Confining the equilibrium size of ¹Ag in two electrons on four charges 1/3 (R × 2R rectangle)

Two electrons move in the continuum around fixed point charges: X(1), X(2), X(3) and X(4) go round a rectangle, whose side X(1)–X(2) is R and whose side X(2)–X(3) is 2R. In atomic units Ĥ = h₁ + h₂ + 1/r₁₂ + C/R, with h = −∇²/2 − (1/3)/r_X(1) − (1/3)/r_X(2) − (1/3)/r_X(3) − (1/3)/r_X(4). Here C/R is the centres' exact repulsion, so C is 2·(1/9)/1 + 2·(1/9)/2 + 2·(1/9)/2.236 ≈ 0.433. The point group is D2h, with X(1) at (−1.00, −0.50, 0)R, X(2) at (−1.00, 0.50, 0)R, X(3) at (1.00, 0.50, 0)R and X(4) at (1.00, −0.50, 0)R. E(R) is the lowest level in ¹Ag (totally symmetric). Where is its minimum, with the shape held fixed?

Bounds are rounded outwards (lower ones down, upper ones up), C is rounded down in the bound for small R, and each chord's constant term comes from its rounded slope. Gaps and percentages come from the printed numbers, and the gaps are rounded up.

At each size, h is replaced by certified lower bounds on its levels, and 1/r₁₂ by the smaller (Q r₁₂ Q)⁻¹ on a set Q of orbital pairs. That is Bazley's lower bound on E, and it also gives a ρ below the next level. A normalized ψ of K correlated Gaussians gives the upper bound λ, with residual r = (Ĥ − λ)ψ. For a shift c that makes Ĥ + c positive, (Ĥ − E)(Ĥ − ρ)/(Ĥ + c) ≥ 0. This weighted form of Temple's inequality puts E within the gap μ(ρ + c)/(ρ − λ) of λ, for a certified μ ≥ ⟨r|(Ĥ + c)⁻¹|r⟩, rounded up far enough to cover the rounding of λ. An uncertified scan with a small basis locates the well and guides the choice of sizes. At R = 1.56, where ρ = −0.198 and c = 0.983:

K | λ | weighted gap
8 | −0.2718 | 0.00140·0.785/0.0738 ≤ 0.0149
16 | −0.27233 | 0.000231·0.785/0.07433 ≤ 0.00244
32 | −0.272415 | 2.89×10⁻⁵·0.785/0.074415 ≤ 0.000305
64 | −0.2724252 | 3.49×10⁻⁶·0.785/0.0744252 ≤ 0.0000369
128 | −0.27242627 | 3.88×10⁻⁷·0.785/0.07442627 ≤ 0.00000410
256 | −0.272426380 | 5.65×10⁻⁸·0.785/0.074426380 ≤ 0.000000596

The well's lowest upper bound is U = −0.272426380, at R = 1.56. Other sizes, each with its own c, can do with fewer Gaussians where they lie well above that:

R | Bazley | ρ | K | λ | weighted gap | best lower bound L | seconds
0.5 | −0.0106 | 0.121 | 8 | 0.0004 | 0.00190·1.706/0.1206 ≤ 0.0269 | −0.0106 | 19
1.05 | −0.2585 | −0.161 | 32 | −0.251174 | 2.39×10⁻⁵·1.157/0.090174 ≤ 0.000307 | −0.251481 | 24
1.4 | −0.2761 | −0.192 | 64 | −0.2711089 | 3.24×10⁻⁶·0.839/0.0791089 ≤ 0.0000344 | −0.2711433 | 28
1.51 | −0.2768 | −0.196 | 128 | −0.27231142 | 4.12×10⁻⁷·0.798/0.07631142 ≤ 0.00000431 | −0.27231573 | 47
1.545 | −0.2771 | −0.197 | 256 | −0.272415947 | 5.57×10⁻⁸·0.783/0.075415947 ≤ 0.000000579 | −0.272416526 | 160
1.5555 | −0.2768 | −0.197 | 256 | −0.272425307 | 5.10×10⁻⁸·0.785/0.075425307 ≤ 0.000000531 | −0.272425838 | 150
1.56 | −0.2769 | −0.198 | 256 | −0.272426380 | 5.65×10⁻⁸·0.785/0.074426380 ≤ 0.000000596 | −0.272426976 | 170
1.5655 | −0.2768 | −0.198 | 256 | −0.272425359 | 4.22×10⁻⁸·0.786/0.074425359 ≤ 0.000000446 | −0.272425805 | 160
1.575 | −0.2768 | −0.198 | 256 | −0.272417649 | 5.28×10⁻⁸·0.768/0.074417649 ≤ 0.000000545 | −0.272418194 | 160
1.61 | −0.2765 | −0.199 | 128 | −0.27232771 | 4.18×10⁻⁷·0.773/0.07332771 ≤ 0.00000441 | −0.27233212 | 52
1.73 | −0.2749 | −0.200 | 64 | −0.2714035 | 3.63×10⁻⁶·0.73/0.0714035 ≤ 0.0000372 | −0.2714407 | 27
2.2 | −0.2651 | −0.199 | 32 | −0.262937 | 3.62×10⁻⁵·0.625/0.063937 ≤ 0.000354 | −0.263291 | 21
4 | −0.2280 | −0.174 | 8 | −0.22675 | 0.00101·0.388/0.05275 ≤ 0.00743 | −0.2280 | 15
8.5 | −0.1759 | −0.142 | 8 | −0.17551 | 0.000599·0.338/0.03351 ≤ 0.00605 | −0.1759 | 13
18 | −0.1364 | −0.131 | 8 | −0.13555 | 0.000659·0.355/0.00455 ≤ 0.05142 | −0.1364 | 24

Scaling lengths by R turns R²Ĥ into a kinetic energy plus R times a fixed potential, so R²E is concave and lies above its chords. Between sizes a and b, R²(E − U) is therefore at least its own chord less |U|(R − a)(b − R). Give each size with L > U the reach w = R√((L − U)/|U|), rounded down. By Cauchy–Schwarz, E stays above U between two sizes whose reaches add up to more than the step between them:

R | L − U | w | w + next w, against the step
0.5 | 0.261826380 | 0.49 | 0.781 > 0.55
1.05 | 0.020945380 | 0.291 | 0.387 > 0.35
1.4 | 0.001283080 | 0.096 | 0.1264 > 0.11
1.51 | 0.000110650 | 0.0304 | 0.03969 > 0.035
1.545 | 0.000009854 | 0.00929 | 0.01148 > 0.0105
1.5555 | 0.000000542 | 0.00219 | —
1.56 | −0.000000596 | no reach | —
1.5655 | 0.000000575 | 0.00227 | 0.0109 > 0.0095
1.575 | 0.000008186 | 0.00863 | 0.03853 > 0.035
1.61 | 0.000094260 | 0.0299 | 0.1339 > 0.12
1.73 | 0.000985680 | 0.104 | 0.506 > 0.47
2.2 | 0.009135380 | 0.402 | 2.012 > 1.8
4 | 0.044426380 | 1.61 | 6.66 > 4.5
8.5 | 0.096526380 | 5.05 | 17.75 > 9.5
18 | 0.136026380 | 12.7 | —

For small R, uniting the centres and dropping the electrons' repulsion (1s², charge 4/3) gives E ≥ −16/9 + 0.4327/R, which is at least 0.38 up to R = 0.2. Its reach there is 0.309, and 0.799 > 0.3 joins it to R = 0.5. For large R, the lowest level of h is above −0.0931 at R = 18 and never falls on stretching (Lieb and Simon), so from there on E ≥ −0.1862 > U. Over all R, then, E is lowest between R = 1.5555 and 1.5655 (±0.32%). The chords there, rounded down to R²E ≥ 0.662020392 − 0.849358129R and 0.664501711 − 0.850948718R, keep E above −0.27242712 and −0.27242734, so that minimum is in [−0.27242734, −0.272426380]. The minimum is between 0.161315268 and 0.16131623 below separated centres with one 1s electron on a charge 1/3 and one 1s electron on another charge 1/3 (−1/18 − 1/18 = −1/9), a depth known to ±0.00030%. Other ways of breaking up, or of changing shape, may lie lower. Bazley's bounds alone first exceed U at R = 1.05 and 2.2, going outwards.